Second-order bounds on the dipole moment μ_z of FOCl

FOCl lies in the yz plane, with z pointing from O to Cl and F on the +y side. It has F–O = 1.42 Å, O–Cl = 1.71 Å and ∠FOCl = 107°. Ĥ is the Coulomb Hamiltonian of 8 electrons (26 more are frozen) in 8 orbitals: 3a″² 12a′² 13a′² 4a″² of Hartree–Fock (RHF) in cc-pVDZ, and the span of their 4 most occupied MP2 natural virtuals. Its rounded integrals define a finite-basis problem, not the continuum one. Energies are in Eh, with totals counted from E(RHF) = −633.587 Eh. The Fock levels are 3a″ −0.611, 12a′ −0.596 (41% on O), 13a′ −0.511 (91% on Cl), 4a″ −0.482 (74% on Cl), 14a′ 0.187 (58% on Cl), 5a″ 0.895, 15a′ 0.922 and 6a″ 0.925. Percentages are uncertified weights of orbitals on atoms and, below, of vectors in excitations i → a of the RHF determinant (only the largest are listed).

ψ is the lowest of 900 ¹A′ states (in Cs), and A is the dipole moment μ_z, Σqz over all charges q, about the centre of nuclear charge (in D). Operators are projected on these states. Enclose ⟨A⟩ in ψ with a width quadratic in the error of the trial states φ: the normalized Møller–Plesset wavefunctions through a given order. A sharp floor under the second level may be used. Bounds are rounded outwards. Widths are taken from the printed bounds; other table entries, intermediate steps and diagnostics use unrounded values.

As exceptions, shares of the width and ratios quoted in the text come from the printed numbers. The bound s on the sine of φ's angle to ψ is rounded up.

The one-electron matrix of A has the rounded eigenvalues −5.15, −4.63, −4.62, −3.89, −3.39, −0.84, 3.7, 4.33, and the frozen electrons add 5.06. Filling the unrounded ones from either end with 4 pairs gives A₋ = −31.6 ≤ A ≤ A₊ = 12.7. The second ¹A′ level (95% 13a′ → 14a′), rounded down, is β = 0.274. A verified Cholesky factorization of Ĥ − β plus a rank-one term proves that only ψ lies below it (this step needs the whole matrix, and is not timed below). Let E and a be the means in φ, r = (Ĥ − E)φ, σ = ‖r‖ and f = (A − a)φ. By Temple and Eckart, the sine of φ's angle to ψ is at most s = σ/√(σ² + (β − E)²).

For x ⊥ φ, subtracting [Ĥ, |x⟩⟨φ| − |φ⟩⟨x|] from A leaves ⟨A⟩ unchanged since ψ is an eigenstate (the hypervirial theorem). In φ, the mean becomes a′ = a − 2⟨r, x⟩ and the spread ρ = ‖f − Kx‖, where K is Ĥ − E projected off φ. Splitting ψ along and across φ then puts ⟨A⟩ between a′ ∓ 2sρ + s²(A∓ − a′ ∓ 2σ‖x‖), and solving Kx ≈ f removes the term linear in s.

Order 3 has E = −0.0522 and σ = 0.007356, so s = 0.007356/√(0.007356² + 0.3262²) ≈ 0.0226. It has a = 1.2057, ‖f‖ = 4.310 and ⟨r, f⟩ = 0.00182. On f, K has mean 0.78856 and root mean square 0.84617, so the best multiple is x = (0.78856/0.84617²) f = 1.10 f, with ρ = 4.310×√(1 − (0.78856/0.84617)²) ≈ 1.56. With x minimizing ρ among m vectors f, Kf, …:
m | ms | ρ | ‖x‖ | a′ | 2sρ | lower | upper
0 | – | 4.31 | 0 | 1.2057 | 0.194 | 0.99 | 1.41
1 | 1 | 1.56 | 4.75 | 1.2017 | 0.0705 | 1.11 | 1.28
2 | 4 | 0.835 | 5.83 | 1.1982 | 0.0376 | 1.143 | 1.242
4 | 7 | 0.157 | 6.50 | 1.1954 | 0.00706 | 1.171 | 1.209
8 | 10 | 0.0105 | 6.53 | 1.1953 | 0.000473 | 1.178 | 1.202
16 | 15 | 0.000578 | 6.53 | 1.1953 | 2.60×10⁻⁵ | 1.178 | 1.202
32 | 23 | 1.36×10⁻⁷ | 6.53 | 1.1953 | 6.15×10⁻⁹ | 1.178 | 1.202

At m = 8 the bounds are 1.1953 − 0.000473 − 0.000508×(32.80 + 0.096) and 1.1953 + 0.000473 + 0.000508×(11.50 + 0.096). The two terms in ρ are then 3.9% of the width, against 92% at m = 0. The last x is 90% 12a′ → 14a′ and 4.1% 4a″ → 5a″, and its largest contributions to a′ − a are −0.0087 (12a′ → 14a′), 0.0023 (4a″ → 5a″) and −0.0022 (12a′² → 14a′²).

Diagonalization gives 1.19523, from which these errors are counted. Each row uses the first m within 15% of its best width, and the last column divides its width by 0.198, the distance from RHF's 1.393 to the uncertified true 1.195 (A₋ or A₊ marks a bound no better than that):
φ | dimension | σ | s | error of a | of the last a′ | width at m = 0 | m used | lower | upper | relative width
RHF | 1 | 0.324 | 0.764 | 0.20 | 0.057 | 39 | 1 | −24 | A₊ | 190
order 1 | 81 | 0.0746 | 0.225 | 0.13 | 0.0013 | 6.2 | 4 | −0.7 | 2.0 | 14
order 2 | 611 | 0.0219 | 0.0672 | 0.035 | 0.00014 | 1.4 | 8 | 1.04 | 1.26 | 1.1
order 3 | 891 | 0.00736 | 0.0226 | 0.010 | 2.4×10⁻⁵ | 0.42 | 8 | 1.178 | 1.202 | 0.12
order 4 | 900 | 0.00273 | 0.00839 | 0.0030 | 7.6×10⁻⁶ | 0.16 | 8 | 1.1927 | 1.1963 | 0.018
order 6 | 900 | 0.000560 | 0.00172 | 0.00020 | 8.8×10⁻⁷ | 0.031 | 16 | 1.19513 | 1.19527 | 0.00071

From order 1 to order 6, s falls 130-fold, the plain width 200-fold and the corrected one 19000-fold. The RHF value, 1.392882, is first excluded by order 2, and order 6 proves that correlation in this space lowers ⟨A⟩ by 0.19761 to 0.19776 D. ⟨A⟩ is positive, as order 2 is the first to prove. Of the uncertified shift, −0.198, changes of occupation (chiefly 12a′ −0.022, 13a′ −0.014, 4a″ −0.018, 14a′ +0.027 and 15a′ +0.011) supply −0.123. The other −0.075 is off-diagonal, A_pq times the density matrix, with its largest terms from 12a′–14a′ (2×2.90×(−0.0207) ≈ −0.12) and 3a″–4a″ (2×3.49×0.00394 ≈ 0.028).

Changing F–O from 1.42 Å, with new orbitals, order 6 gives:
F–O | RHF | range | s | m | ρ | a′ | lower | upper
1.20 Å | 0.79 | [−31.1, 12.5] | 0.0021 | 16 | 0.00042 | 0.52261 | 0.52247 | 0.52267
1.90 Å | 2.37 | [−39, 36.8] | 0.0079 | 16 | 0.00073 | 1.9039 | 1.9014 | 1.9061

So ⟨A⟩ rises at each step from 1.20 Å to 1.90 Å.